A moment bootstrap for the extended Hubbard model on the frustrated diamond chain at n = 1

Spin-½ electrons move on an infinite one-dimensional lattice with sites A, B and C in each cell. Each cell's bonds, with the far end's cell offset in brackets, are of two types:
  α (sides): A–B, A–C, B–A(1), C–A(1), with t = 1, V = 1
  β (short diagonals): B–C, with t = 0.8, V = 0.8
Coordination numbers are 4 for A, and 3 for B and C.

  H = Σ_bonds [−t T_ij + V q_i q_j] + Σ_sites (U/2) q_i²,

with T_ij = Σ_σ (c†_iσ c_jσ + h.c.) and q_i = n_i − 1. Here U = 4. There is n = 1 electron per site, and e is the ground-state energy per site. Which families of operators raise the lower bound on e most?

Bounds on e are rounded outwards (lower ones down, upper ones up). Gaps and percentages come from the rounded bounds.

For any operators O_a, the matrix ⟨O_a† O_b⟩ is positive semidefinite. The expectation values (moments) of a ground state averaged over the symmetries of H obey this. So the least energy of all symmetric moments that do, and that have the given density, is a lower bound, which a sum of squares certifies. Sites are named by position, so B1 is site B of cell 1. The equations of motion
  [c↑(A1), H] = −[c↑(B0) + c↑(C0) + c↑(B1) + c↑(C1)] + 4(n↓(A1) − ½) c↑(A1) + [q(B0) + q(C0) + q(B1) + q(C1)] c↑(A1),
  [c↑(B0), H] = −[c↑(A0) + c↑(A1)] + 4(n↓(B0) − ½) c↑(B0) − 0.8 c↑(C0) + [q(A0) + q(A1)] c↑(B0) + 0.8 q(C0) c↑(B0)
suggest which O to try.

Positive density matrices on single bonds, kept throughout, give e ≥ −3.0063. At that optimum the amplitudes g = ⟨c†_i↑ c_j↑⟩ around site A have Σg² = 4 × 0.499² ≈ 0.996, above Pauli's limit ⟨n↑⟩(1 − ⟨n↑⟩) = 0.500 × 0.500 ≈ 0.250. Operators are taken from windows: those of radius 0 to 2, counted in bonds, around the site A0 hold 1, 5 and 7 sites. Taking as O every c_i and c†_i in the largest window gives −1.3633. That optimum has Σg² = 4 × 0.216² ≈ 0.187. The site is empty, spin up, spin down or doubly occupied with probabilities 0.0246, 0.4754, 0.4754 and 0.0246, for which Cauchy–Schwarz allows 0.4754(√0.0246 + √0.0246)² ≈ 0.047, so no state has these moments. Adding b_iσ = (2n_i,−σ − 1)c_iσ gives −1.1983. With windows of radius 0, 1 and 2 this bound is −3.0063, −1.4125 and −1.1983.

Upper bounds come from trial states. Uncorrelated sites, filled at random so as to minimize just the on-site terms, have energy 0. A Hartree–Fock state (local spins up to 0.38, a net spin of 0.17 per site) gives e ≤ −0.6775. Matrix-product states of bond dimension 16, 40 and 100 give e ≤ −0.7185, −0.7208 and −0.7227. A gap is the distance from a lower bound to −0.7227, relative to the energy 0.7227 gained over the uncorrelated sites.

Each round now tries every remaining family and keeps the best. One-site operators fill the window of radius 2, and the others that of radius 1, which has 6 bonds. Here a pair i, j is a bond; a triple i, j, k is any three connected sites; l is two bonds from i; S is the spin. Adjoints and all spin components are included. The 4-site ρ is the density matrix of the sites A0 B0 C0 A1. A ground state also has ⟨[H, O]⟩ = 0, which is tried for number-conserving O of low degree whose equation needs no new moments. Each entry is the rise of the rounded lower bound, in percent of the distance 0.4756 from −1.1983 to the upper bound, and 0 stands for anything under 0.05.
family | new moments at first | round 1 | round 2 | round 3 | round 4 | round 5 | round 6
{n_i, n_i², S_i, c†_i c_j} | 61 | 61.4 | 9.1 | kept | kept | kept | kept
{c_i c_i, c_i c_j} | 25 | 3.3 | 1.0 | 0.3 | 0 | 0 | 0
q_i c_j | 44 | 56.5 | 8.6 | 3.1 | kept | kept | kept
S_i c_j | 51 | 11.8 | 6.5 | 3.0 | 2.9 | kept | kept
c†_i c_j c_j | 47 | 1.6 | 1.6 | 0.5 | 1.1 | 1.5 | 0.8
S_i S_j | 12 | 0 | 0 | 1.4 | 1.0 | 0 | 0
S_i b_j | 51 | 17.3 | 5.4 | 1.3 | 1.9 | 1.5 | 0.8
c†_i c_j c_k | 164 | 0.1 | 5.4 | 1.4 | 2.2 | 1.6 | kept
q_i q_j c_k | 152 | 6.1 | 2.9 | 0.4 | 0 | 0 | 0.2
S_i c_l | 33 | 0 | 0 | 0 | 0 | 0.2 | 0.1
4-site ρ | 283 | 63.1 | kept | kept | kept | kept | kept
⟨[H, O]⟩ = 0 | 0 | no equations | 0 | 0 | 0.4 | 0.4 | 0.2
Once 4-site ρ is in, the gain from c†_i c_j c_k grows from 0.1% to 5.4%. Once {n_i, n_i², S_i, c†_i c_j} is in, the gain from S_i S_j grows from 0% to 1.4%. Most of what {n_i, n_i², S_i, c†_i c_j} offered in round 1 is also supplied by 4-site ρ. Most of what q_i c_j offered in round 1 is also supplied by 4-site ρ.

In the ladder each row adds to those above it. The last columns are some uncertified means at one optimum. Sums and limits use their unrounded values.
added | moments | largest matrix | seconds for this solve alone | lower bound | gap | q_i² on B and C | T_ij on α | q_i q_j on α | T_ij on β | S_i·S_j on β | Σg² | its Cauchy–Schwarz limit
bonds only | 22 | 4 | <0.1 | −3.0063 | 316% | 0.469 | 1.996 | −0.469 | 1.996 | −0.398 | 0.996 | 0.249
c_i | 27 | 7 | <0.1 | −1.3633 | 89% | 0.049 | 0.864 | −0.049 | 0.864 | −0.713 | 0.187 | 0.047
b_i | 38 | 14 | <0.1 | −1.1983 | 66% | 0.423 | 0.856 | −0.423 | 0.847 | −0.233 | 0.183 | 0.244
4-site ρ | 321 | 36 | 0.4 | −0.8984 | 24% | 0.269 | 0.850 | −0.140 | 0.446 | 0.022 | 0.181 | 0.200
{n_i, n_i², S_i, c†_i c_j} | 367 | 36 | 0.4 | −0.8552 | 18% | 0.240 | 0.845 | −0.104 | 0.399 | 0.044 | 0.178 | 0.211
q_i c_j | 393 | 36 | 0.6 | −0.8406 | 16% | 0.242 | 0.821 | −0.096 | 0.480 | 0.003 | 0.168 | 0.208
S_i c_j | 435 | 38 | 0.5 | −0.8268 | 14% | 0.255 | 0.807 | −0.102 | 0.567 | −0.028 | 0.163 | 0.214
c†_i c_j c_k | 566 | 74 | 1 | −0.8192 | 13% | 0.257 | 0.813 | −0.106 | 0.545 | −0.013 | 0.165 | 0.221
S_i b_j | 670 | 86 | 1 | −0.8153 | 13% | 0.265 | 0.815 | −0.108 | 0.566 | −0.021 | 0.166 | 0.223
all the others at once | 927 | 124 | 4 | −0.8098 | 12% | 0.271 | 0.815 | −0.110 | 0.588 | −0.028 | 0.166 | 0.226
A spin with four neighbours has Σ_j S_i·S_j ≥ −1.5. In the row '4-site ρ', site A holds a spin with probability 0.723, which allows −1.085, yet the sum is −1.098. The later rows respect this to 0.01 at that site.

From the bound −0.8153 after round 6, leaving out c_i costs 0.0415; b_i costs 0.0269; 4-site ρ costs 0.0179; q_i c_j costs 0.0164; S_i c_j costs 0.0085; c†_i c_j c_k costs 0.0046; S_i b_j costs 0.0039; {n_i, n_i², S_i, c†_i c_j} costs 0.0007.

The gap 0.0871 of the best bound splits among the terms of H by the difference of their uncertified means:
term | coefficient per site | mean in the bound | in the best trial state | part of the gap
q_i² on A | 2/3 | 0.34627 | 0.31072 | −0.0237
q_i² on B and C | 4/3 | 0.27108 | 0.22852 | −0.0567
T_ij on α bonds | −4/3 | 0.81476 | 0.75167 | 0.0841
q_i q_j on α bonds | 4/3 | −0.10992 | −0.07424 | 0.0476
T_ij on β bonds | −4/15 | 0.58787 | 0.45506 | 0.0354
q_i q_j on β bonds | 4/15 | −0.04642 | −0.04516 | 0.0003
These approximate parts add up to 0.0870.

Result: −0.8098 ≤ e ≤ −0.7227, a gap of 12%. The best mean-field energy found, −0.6775, is too high by 0.0452 to 0.1323.